How a Zeeman field on C1 polarizes the rest of cyclopropenethione

Cyclopropenethione, C₃H₂S, is the planar ring C(S)–CH–CH, numbered 1 to 3 in that order, with S4 on C1. The ring atoms lie on a circle in the yz plane, with z pointing from its centre to C1 and numbers increasing from +z towards +y, and outside bonds are radial. Its bonds, and their symmetric copies, are C1–C2 = 1.43, C2–C3 = 1.34, C1–S4 = 1.62 and C–H = 1.09 Å. Ĥ is the Coulomb Hamiltonian of 4 π electrons (32 more are frozen) in 4 orbitals: π₁² π₂² of Hartree–Fock (RHF) in cc-pVDZ, and the 2 virtual π combinations closest to the STO-3G space. Its rounded integrals define a finite-basis problem, not the continuum one. Energies are in Eh, with totals counted from E(RHF) = −512.207 Eh. The Fock levels are π₁ −0.538, π₂ −0.335 (71% on S4), π₃ 0.221 (50% each on C2 and C3) and π₄ 0.227 (61% on C1). Percentages are uncertified weights of orbitals on atoms and, below, of vectors in excitations i → a of the RHF determinant (only the largest are listed).

ψ is the lowest of 12 ¹A₁ states (in C₂v), with energy E₀. Let O_b be the π spin S_z on atom b, in Löwdin-orthogonalized projections of the valence STO-3G functions. Adding −εO_a to Ĥ, where a is C1, changes ⟨O_b⟩ by εR_b to first order. Bound R_b, first when b is S4. Bounds are rounded outwards. Widths are taken from the printed bounds; other table entries, intermediate steps and diagnostics use unrounded values.

As an exception, the self-response's ratio to the uncoupled one comes from the printed numbers. Its range is rounded outwards.

R_b = 2⟨f|K⁻¹|g⟩, where K = Ĥ − E₀, and f and g are O_aψ and O_bψ, both triplets. An untimed diagonalization, then verified, supplies ψ and the gap in K ⪰ Δ for each symmetry in which f has a part:
symmetry | states | lowest state | Δ | f consists of | ‖f‖ | ‖g‖ | ⟨f, g⟩
³A₁ | 6 | 91% π₂ → π₄ | 0.227 | 75% π₁ → π₄ and 23% π₂ → π₄ | 0.3787 | 0.3387 | −0.0952

For any x and y, with residuals r = f − Kx and s = g − Ky, J = ⟨f, y⟩ + ⟨x, s⟩ is off by ⟨r|K⁻¹|s⟩. As ‖2K⁻¹ − 1/Δ‖ ≤ 1/Δ, R_b lies in 2J + (⟨r, s⟩ ± ‖r‖‖s‖)/Δ (Barnsley–Robinson). With x = y = 0 this is (−0.09523 ± 0.3787×0.3387)/0.227 ≈ [−0.99, 0.15]. Taking x = f/ω, with f's mean excitation energy ω = 0.334, and y likewise, gives −0.7751 + (−0.003764 ± 0.1112×0.05711)/0.227 ≈ [−0.820, −0.763]. Later rows make J stationary in larger spaces: the span of O_cψ over all atoms c, or excitations of the determinant. Widths are relative to the uncertified R_b = −0.792.
x and y | dimension | ms | 2J | centre shift | ± | R_b | relative width | R_a
x = y = 0 | 0 | 0.5 | 0 | −0.42 | 0.565 | [−0.99, 0.15] | 144% | [0.00, 1.27]
x ∝ f, y ∝ g | 1 | 0.4 | −0.7751 | −0.0166 | 0.028 | [−0.820, −0.763] | 7.2% | [0.85, 0.97]
span of all O_cψ | 2 | 0.7 | −0.7878 | −0.008 | 0.009 | [−0.805, −0.786] | 2.4% | [0.935, 0.952]
singles | 2 | 0.5 | −0.667 | −0.221 | 0.221 | [−1.11, −0.66] | 57% | [0.82, 1.23]
up to doubles | 4 | 0.5 | −0.699 | −0.206 | 0.206 | [−1.12, −0.69] | 54% | [0.85, 1.23]

The 2 vectors made from the correlated ψ give an interval 23 times narrower than the 4 excitations of the determinant.

For all atoms, beside the uncertified sum over uncoupled RHF orbitals:
b | bonds from C1 | ⟨f, g⟩ | uncoupled | x ∝ f, y ∝ g | span of all O_cψ | first of all the trial spaces to fix the sign
C1 | 0 | 0.1434 | 0.332 | [0.85, 0.97] | [0.935, 0.952] | x ∝ f, y ∝ g
C2, C3 | 1 | −0.0241 | −0.058 | [−0.092, −0.069] | [−0.0758, −0.0716] | x ∝ f, y ∝ g
S4 | 1 | −0.0952 | −0.215 | [−0.820, −0.763] | [−0.805, −0.786] | x ∝ f, y ∝ g

The signs provably alternate with the number of bonds. By the best bounds on R_a, the self-response is 2.81 to 2.87 times the uncoupled one.